Particular solutions in a notched hexagon

The vertices are A(0, 0), B(3, 1), C(5, 0), D(4, 2), E(2, 3) and F(0, 2), anticlockwise. Enclose the lowest eigenvalues of the continuum −∇² with hard walls.

Bounds are rounded outwards (lower ones down, upper ones up), and the relative error ε is rounded up.

In polar coordinates about a corner, with θ = 0 on the next side and continuous across the polygon, write [ν] = J_ν(1.76r) sin νθ. If ν is a multiple of 180°/angle, this vanishes on both adjacent sides. The sum u of the terms below solves −∇²u = 1.76²u exactly, and is fitted to be small on the walls. Every fit starts from an accurate finite-element estimate of the level.

corner | angle | terms | r, θ at (1.6, 1.6) | value there
A | 71.57° | −1.71[2.515] | 2.263, 26.6° | −0.697
B | 225° | 0.62[4/5] − 0.7[8/5] + 0.54[12/5] − 0.45[16/5] − 0.2[4] | 1.523, 183.4° | 0.728
C | 36.87° | −0.53[4.882] | 3.758, 38.2° | 0.023
D | 143.13° | −0.14[1.258] − 0.37[2.515] + 1.02[3.773] | 2.433, 36.0° | 0.106
E | 126.87° | 1.14[1.419] − 0.46[2.838] + 0.5[4.256] | 1.456, 47.5° | 0.457
F | 116.57° | 0.91[1.544] + 0.1[3.088] − 0.32[4.633] | 1.649, 76.0° | 0.382

side | u at its midpoint, corner by corner | proved bound on its size along the side
AB | 0.200 − 0.256 − 0.245 + 0.302 = 0.001 | 0.022
BC | −0.2360 + 0.1946 + 0.0527 − 0.0125 = −0.0012 | 0.034
CD | −0.103 − 0.081 + 0.090 + 0.096 = 0.002 | 0.057
DE | 0.367 + 0.044 − 0.158 − 0.234 = 0.019 | 0.038
EF | −0.441 + 0.135 − 0.020 + 0.349 = 0.023 | 0.034
FA | −0.024 − 0.042 + 0.120 − 0.044 = 0.010 | 0.054

On the disc of radius 1 about (1.6, 1.6), the angular mean of u is 0.999 J₀(1.76r), whose square integrates to 0.999²π×1²(J₀² + J₁²), with J₀ = 0.363 and J₁ = 0.581 at the rim. So ‖u‖ ≥ 1.21. Then ε = (wall maximum)√area/‖u‖ ≤ 0.057√8.5/1.21 ≤ 0.14, and Moler–Payne puts a level between 1.76²/(1 ± ε), in [2.71, 3.61]. It is λ₁, since finite elements prove λ₂ ≥ 5.45. Longer sums, with the wavenumber refitted, give:

terms | relative error ε | lower | upper | time
24 | 0.017 | 3.09 | 3.20 | 0.2 s
32 | 0.00095 | 3.1419 | 3.1479 | 0.2 s
40 | 6.1×10⁻⁵ | 3.14471 | 3.14510 | 0.3 s
48 | 5.6×10⁻⁶ | 3.144888 | 3.144924 | 0.4 s

With one corner left out and all 40 terms placed at the others, ε is 0.16 without B (ν = 4/5), 0.027 without E (ν = 1.419), 0.011 without F (ν = 1.544), 0.0098 without D (ν = 1.258), 0.00071 without A (ν = 2.515) and 0.00011 without C (ν = 4.882).

Higher levels are enclosed in the same way, and numbered by finite-element bounds on their neighbours.

level | the one before ≤ | the next ≥ | ε, 48 terms | enclosure
2 | 3.15 | 7.90 | 8.3×10⁻⁶ | 5.505142 to 5.505234
3 | 5.51 | 10.2 | 3.8×10⁻⁵ | 8.00407 to 8.00469
4 | 8.01 | 10.9 | 4.1×10⁻⁵ | 10.40302 to 10.40388